Choosing moments to bound the energy of the cyclopentadienyl anion in the Pariser–Parr–Pople model

The neutral parent is C₅H₅, with the SMILES [CH]1C=CC=C1. Its five carbons, numbered in that order, have one π orbital each, and the five bonds are 1–2–3–4–5 and 1–5. The Hamiltonian is H = −t Σ hᵢⱼ + U Σ nᵢ↑nᵢ↓ + Σ Vᵢⱼ(nᵢ − 1)(nⱼ − 1), where hᵢⱼ = Σσ (c†ᵢσ cⱼσ + h.c.) hops along a bond. Here t = 2.4 eV and U = 11.26 eV. The geometry is idealized as flat, with bonds of 1.4 Å and regular rings. The last sum has each pair of atoms once. At r Å apart, Vᵢⱼ is Ohno's form U/√(1 + (Ur/14.4)²) rounded to 0.01 eV, which at the shortest distances gives 7.59 eV at 1.40 Å and 5.54 eV at 2.265 Å.

E₀ is the lowest energy of this finite lattice model with six π electrons. Which of 10 families of constraints raise a lower bound on it most?

Bounds are rounded outwards (lower ones down, upper ones up). Unless stated otherwise, gaps and percentages come from the printed numbers.

The Hückel levels are −4.800, −1.483 (twice) and 3.883 (twice) eV, so six free electrons close a shell below a gap of 5.366 eV, at a total of −15.53 eV. With the interaction, the best determinant found gives E₀ ≤ −1.43391 eV, and a numerical eigenvector of spin 0 over 100 determinants gives E₀ ≤ −1.96020 eV. Their difference, 0.52629 eV, serves as the correlation energy.

A ground state makes the matrix ⟨A†B⟩ positive semidefinite for A, B in any list of operators, and has ⟨A†(Σnᵢ − 6)⟩ = 0, so the least ⟨H⟩ under these conditions is a lower bound. The first list has 1, cᵢσ, nᵢ, nᵢ↑nᵢ↓, cᵢ↑cᵢ↓, the spins Sᵢ and their adjoints. Averaging over spin rotations and the 10 permutations of the atoms that preserve H leaves 14 unknown moments, and the bound is −5.18992 eV. No state has the optimal moments found. They make atom 1 empty, single and double with probabilities p₀ = 0.000, p₁ = 0.800 and p₂ = 0.200, for which Cauchy–Schwarz limits √(⟨h₁₂⟩² + ⟨h₁₅⟩²) to √(8p₁)(√p₀ + √p₂) = 1.13, yet they have √(1.294² + 1.294²) = 1.83.

At atom 1 the equations of motion are
  [c₁↑, H] = −2.4c₂↑ − 2.4c₅↑ + 11.26n₁↓c₁↑ + φc₁↑,
  [n₁↓c₁↑, H] = 11.26n₁↓c₁↑ + φn₁↓c₁↑ − 2.4(n₁↓c₂↑ − S⁻₁c₂↓ + c†₂↓c₁↑c₁↓) − 2.4(n₁↓c₅↑ − S⁻₁c₅↓ + c†₅↓c₁↑c₁↓),
where φ = 7.59(n₂ − 1) + 7.59(n₅ − 1) + 5.54(n₃ − 1) + 5.54(n₄ − 1) is the potential of the other atoms.
They suggest some of these 10 candidates, each taken together with adjoints, spin-rotated images and i ↔ j:
- Hubbard operators: nᵢ↓cᵢ↑ on the 5 atoms
- hops: Σσ c†ᵢσ cⱼσ on the 5 bonds
- singlet pairs: cᵢ↑cⱼ↓ − cᵢ↓cⱼ↑ on the 5 bonds
- spin-dressed electrons: Sᶻᵢcⱼ↑ + S⁻ᵢcⱼ↓ on the 5 bonds
- charge-dressed electrons: nᵢcⱼ↑ on the 5 bonds
- exchange operators: Sᵢ·Sⱼ on the 5 bonds
- distant charge dressings: nᵢcₖ↑ on the 5 pairs i, k two bonds apart
- three-site operators: the spin-½ parts of c†cc, one factor per atom, on the 5 connected triples
- two-site density matrices: ρ ⪰ 0 on the 5 bonds
- stationarity conditions: ⟨[H, A†B]⟩ = 0, true of any eigenstate, for A and B of the form cᵢ↑ or nᵢ↓cᵢ↑

Each round tries every candidate left. The table gives the share of the remaining gap that it closes, and the best is kept. A row ends when its family is kept. We stop after five rounds. Figures for sets whose bounds aren't printed use unrounded values.

candidate | round 1 | round 2 | round 3 | round 4 | round 5
Hubbard operators | 52%
hops | 39% | 29% | 0% | 1% | 0.5%
singlet pairs | 19% | 0% | 0% | 10% | 7%
spin-dressed electrons | 0% | 3% | 47% | 74%
charge-dressed electrons | 34% | 92%
exchange operators | 0% | 0% | 0% | 0% | 0%
distant charge dressings | 26% | 78% | 26% | 55% | 78%
three-site operators | 5% | 7% | 78%
two-site density matrices | 41% | 28% | 0% | 4% | 0%
stationarity conditions | 0% | 0% | 0% | 9% | 1%

round | added | moments | largest block | seconds for the kept set | E₀ ≥ | gap/correlation energy
1 | Hubbard operators | 18 | 6 | 0.06 | −3.51201 | 295%
2 | charge-dressed electrons | 30 | 11 | 0.1 | −2.09071 | 25%
3 | three-site operators | 89 | 26 | 0.3 | −1.98941 | 5.6%
4 | spin-dressed electrons | 101 | 31 | 0.5 | −1.96766 | 1.4%
5 | distant charge dressings | 111 | 33 | 0.5 | −1.96184 | 0.31%

The spin-dressed electrons work together with the Hubbard operators: they raise the bound by under 0.001 eV in round 1, but by 0.050 eV in round 2. Once the charge-dressed electrons are in, the gain from distant charge dressings falls from 1.207 eV to 0.034 eV. Leaving one family out of the final set multiplies its gap by 6.7 (Hubbard operators), 8.6 (charge-dressed electrons), 15 (three-site operators), 8.0 (spin-dressed electrons) and 4.5 (distant charge dressings).

Here are some uncertified moments of the optima found, beside the symmetry-averaged trial state's. Spin correlations are left out where the energy needn't fix them yet.

moment | round 1 | round 2 | round 5 | trial state
⟨n₁↑n₁↓⟩ | 0.321 | 0.312 | 0.322 | 0.323
⟨h₁₂⟩ | 1.275 | 1.244 | 1.258 | 1.259
⟨S₁·S₂⟩ | – | – | −0.194 | −0.194

The mean occupations per one-electron orbital, each rounded on its own, are:

level | round 1 | round 2 | round 5 | trial state
−4.800 | 2.000 | 1.994 | 1.990 | 1.990
−1.483 | 1.979 | 1.949 | 1.967 | 1.968
3.883 | 0.021 | 0.054 | 0.037 | 0.037

With the multipliers checked in interval arithmetic, the families kept give −1.96184 ≤ E₀ ≤ −1.96020 eV. For the plain Hubbard model on the same graph, in units of t, here is the bracket with the first list and Hubbard operators, and the share of it that one more family closes.

model | Hubbard, U = 1t | Hubbard, U = 2t | Hubbard, U = 4t
E₀ ≤ | −4.743 | −3.148 | −0.286
E₀ ≥ | −4.774 | −3.252 | −0.570
hops | 0% | 0% | 0%
singlet pairs | 0% | 0% | 0%
spin-dressed electrons | 69% | 68% | 65%
charge-dressed electrons | 40% | 35% | 30%
exchange operators | 0% | 0% | 0%
distant charge dressings | 22% | 18% | 12%
three-site operators | 42% | 35% | 24%
two-site density matrices | 0% | 0% | 15%
stationarity conditions | 0% | 0% | 0%